A lower bound worked in full for HBAs with As–B–H at 90°, (3e, 3o)

The model geometry is linear, with these bond lengths in Å: B–As 1.83; B–H 1.20. From there the angle As–B–H is set to 90°. H is the Coulomb Hamiltonian of 3 electrons in the 3 natural orbitals of a ²A′ CASSCF/cc-pVDZ solution, with 18 inner orbitals (14 a′, 4 a″) kept full.

Orbitals (Cs labels; main atomic weights):
1 (a″): π(B–As); As 4p 74%, B 2p 26%
2 (a′): on B; B 2p 60%, B 2s 29%
3 (a″): π*(B–As); B 2p 68%, As 4p 25%

With E_pq = Σ_σ a†_pσ a_qσ, and leaving out the constant energy of the nuclei and inner orbitals, H = Σ h_pq E_pq + ½ Σ (pq|rs)(E_pq E_rs − δ_qr E_ps). The integrals below, rounded to whole millihartrees (mEh), define this finite model, whose lower bounds say nothing about the continuum. Those not related to them by permutation symmetry are zero.
h₁₁ = −938, h₂₂ = −915, h₃₃ = −744, h₁₃ = −33
(11|11) = 350, (22|22) = 456, (33|33) = 353, (11|22) = 270, (11|33) = 324, (22|33) = 331
(12|12) = 10, (13|13) = 81, (23|23) = 24
(11|13) = −23, (12|23) = 11, (13|22) = 71, (13|33) = 24

Enclose its lowest doublet energy E by a trial state and a certificate short enough to check.

Energy bounds are rounded outwards (lower ones down, upper ones up), and floors on eigenvalues and the certificate's constant are rounded down. Gaps come from the printed energies.

The determinant Φ with occupations |210⟩ has E₀ = 2h₁₁ + h₂₂ + (11|11) + 2(11|22) − (12|12) = −1911. These orthogonal functions have its spin:
E₃₁²Φ/2, with coupling to Φ (13|13) = 81, lies −2h₁₁ + 2h₃₃ − (11|11) + (33|33) − 2(11|22) + 2(22|33) + (12|12) − (23|23) = 499 above it
E₃₂E₂₁Φ, with squared norm 2 and coupling to Φ h₁₃ + (11|13) + (12|23) + (13|22) = 26
On Φ and these, H − E₀ has the lower triangle [0; 81, 499; 26, 40, 435]. The coefficients 1, −0.15, −0.04 give E ≤ −1911 − 13.9765/1.0257 ≤ −1924.62. Full CI, which is numerically exact, gives E ≤ −1925.077, so the correlation energy E₀ − E is 14.077 mEh.

On 3 electrons, H is a sum over pairs of K = (h + h′)/2 + v, where h and h′ act on the pair's two electrons and v is their repulsion. A doublet has on average 1.5 singlet and 1.5 triplet pairs. Each costs at least K's lowest eigenvalue for its spin (the D condition). The normalized pair 11 has 2×(−938)/2 + 350 = −588.0, and 12 has (−938 − 915)/2 + 270 ± 10. Here are K's blocks, as rounded lower triangles, each with a floor on its eigenvalues that was proved by exact elimination.
Singlet 11, 13, 22, 33: [−588.0; −55.9, −436.0; 10.0, 15.6, −459.0; 81.0, 10.6, 24.0, −391.0] ≥ −633.3
Singlet 12, 23: [−646.5; 65.5, −474.5] ≥ −668.7
Triplet 12, 23: [−666.5; −43.5, −522.5] ≥ −678.7
Triplet 13: −598.0
So E ≥ −1.5×668.7 − 1.5×678.7 = −2021.1, a gap of 682% of the correlation energy.

Holes give the Q condition. The full shell has the Fock elements F₁₁ = −938 + 350 + 2×270 − 10 + 2×324 − 81 = 509, F₂₂ = −915 + 456 + 2×270 − 10 + 2×331 − 24 = 709, F₃₃ = −744 + 353 + 2×324 − 81 + 2×331 − 24 = 814 and F₁₃ = 99, and the energy tr(h + F) = −565. Its 3 holes have −F for h and the same repulsion, and form 1.5 singlet and 1.5 triplet pairs.
Singlet 11, 13, 22, 33: [−159.0; −102.5, −256.5; 10.0, 15.6, −253.0; 81.0, −36.1, 24.0, −461.0] ≥ −484.0
Singlet 12, 23: [−329.0; 32.5, −406.5] ≥ −418.4
Triplet 12, 23: [−349.0; −10.5, −454.5] ≥ −455.6
Triplet 13: −418.5
So E ≥ −565 − 1.5×484.0 − 1.5×455.6 = −1974.4, a gap of 350%.

Subtracting squares first does better. Let γ_pq = ⟨E_pq⟩ and Γ_pq,rs = Σ_στ ⟨a†_pσ a†_qτ a_sτ a_rσ⟩ = Γ_qp,sr = Γ_rs,pq in a real state, so that ⟨H⟩ = Σ h_pq γ_pq + ½ Σ (pr|qs) Γ_pq,rs. ‖B‖² is ⟨B†B⟩ summed over any spin components, P†_pq = a†_p↑a†_q↓ + a†_q↑a†_p↓ (one term if p = q), and σ_pq = a†_p σ a_q with Pauli's matrices.
s₁ = ‖P†₂₂ + 0.04P†₁₁‖² = 1.0016 − 0.0016γ₁₁ − γ₂₂ + 0.0008Γ₁₁,₁₁ + 0.5Γ₂₂,₂₂ + 0.04Γ₁₁,₂₂
s₂ = ‖P†₁₃ − 0.83P†₁₁ − 0.13P†₃₃‖² = 2.7058 − 1.6889γ₁₁ − 1.0169γ₃₃ + 1.92γ₁₃ + 0.34445Γ₁₁,₁₁ + Γ₁₃,₁₃ + Γ₁₃,₃₁ + 0.00845Γ₃₃,₃₃ − 1.66Γ₁₁,₁₃ + 0.1079Γ₁₁,₃₃ − 0.26Γ₁₃,₃₃
s₃ = ‖σ₁₃ + 0.22σ₃₃ − 0.16σ₃₁ − 0.08σ₂₂‖² = 0.0768γ₁₁ + 0.0192γ₂₂ + 3.1452γ₃₃ − 0.2112γ₁₃ − 2.0512Γ₁₃,₁₃ − 1.0256Γ₁₃,₃₁ − 0.0192Γ₂₂,₂₂ + 0.0352Γ₂₃,₂₃ + 0.0704Γ₂₃,₃₂ − 0.1452Γ₃₃,₃₃ + 0.96Γ₁₁,₃₃ + 0.2688Γ₁₂,₂₃ + 0.1344Γ₁₂,₃₂ − 1.1088Γ₁₃,₃₃
s₄ = ‖σ₃₃ − 0.21σ₁₃ + 0.03σ₃₁ + 0.01σ₂₂‖² = 0.0027γ₁₁ + 0.0003γ₂₂ + 3.1323γ₃₃ + 0.18γ₁₃ − 0.09Γ₁₃,₁₃ − 0.045Γ₁₃,₃₁ − 0.0003Γ₂₂,₂₂ − 0.02Γ₂₃,₂₃ − 0.04Γ₂₃,₃₂ − 3Γ₃₃,₃₃ + 0.0378Γ₁₁,₃₃ + 0.0072Γ₁₂,₂₃ + 0.0036Γ₁₂,₃₂ + 1.08Γ₁₃,₃₃

In ⟨H⟩ − 145.7s₁ − 106.8s₂ − 66.6s₃ − 5.1s₄, these coefficients change:
constant: −1.0016×145.7 − 2.7058×106.8 ≥ −434.92
γ₁₁: −938 + 0.0016×145.7 + 1.6889×106.8 − 0.0768×66.6 − 0.0027×5.1 ≈ −762.52
γ₂₂: −915 + 145.7 − 0.0192×66.6 − 0.0003×5.1 ≈ −770.58
γ₃₃: −744 + 1.0169×106.8 − 3.1452×66.6 − 3.1323×5.1 ≈ −860.84
γ₁₃: −66 − 1.92×106.8 + 0.2112×66.6 − 0.18×5.1 ≈ −257.91
Γ₁₁,₁₁: 175 − 0.0008×145.7 − 0.34445×106.8 ≈ 138.1
Γ₁₃,₁₃: 324 − 106.8 + 2.0512×66.6 + 0.09×5.1 ≈ 354.27
Γ₁₃,₃₁: 81 − 106.8 + 1.0256×66.6 + 0.045×5.1 ≈ 42.73
Γ₂₂,₂₂: 228 − 0.5×145.7 + 0.0192×66.6 + 0.0003×5.1 ≈ 156.43
Γ₂₃,₂₃: 331 − 0.0352×66.6 + 0.02×5.1 ≈ 328.76
Γ₂₃,₃₂: 24 − 0.0704×66.6 + 0.04×5.1 ≈ 19.52
Γ₃₃,₃₃: 176.5 − 0.00845×106.8 + 0.1452×66.6 + 3×5.1 ≈ 200.57
Γ₁₁,₁₃: −46 + 1.66×106.8 ≈ 131.29
Γ₁₁,₂₂: 10 − 0.04×145.7 ≈ 4.17
Γ₁₁,₃₃: 81 − 0.1079×106.8 − 0.96×66.6 − 0.0378×5.1 ≈ 5.35
Γ₁₂,₂₃: 22 − 0.2688×66.6 − 0.0072×5.1 ≈ 4.06
Γ₁₂,₃₂: 142 − 0.1344×66.6 − 0.0036×5.1 ≈ 133.03
Γ₁₃,₃₃: 48 + 0.26×106.8 + 1.1088×66.6 − 1.08×5.1 ≈ 144.11
Sharing each, unrounded, among its equal moments gives new integrals, and a new K.
Singlet 11, 13, 22, 33: [−486.33; 1.65, −414.68; 4.17, 15.56, −457.72; 5.35, 10.71, 24.00, −459.70] ≥ −487.39
Singlet 12, 23: [−486.55; 4.07, −467.44] ≥ −487.39
Triplet 12, 23: [−506.55; −0.01, −506.47] ≥ −506.56
Triplet 13: at least −500.15
So E ≥ −434.92 − 1.5×487.39 − 1.5×506.56 ≥ −1925.85, a gap of 5.5%, and with the short trial state −1925.85 ≤ E ≤ −1924.62.

What each square buys, with the weights optimized afresh each time:
square | E ≥ with those up to it | E ≥ with all but it
s₁ | −1985.4 | −1990.1
s₂ | −1937.4 | −1985.0
s₃ | −1928.4 | −1935.3
s₄ | −1925.9 | −1928.4

A semidefinite program over all squares of aa, a†a† and a†a (DQG) certifies −1925.661 (a gap of 4.1%, in 0.01 s). Adding T1 and T2′, the sums of two squares of cubic operators whose three-electron terms cancel, gives −1925.078 (exact but for rounding).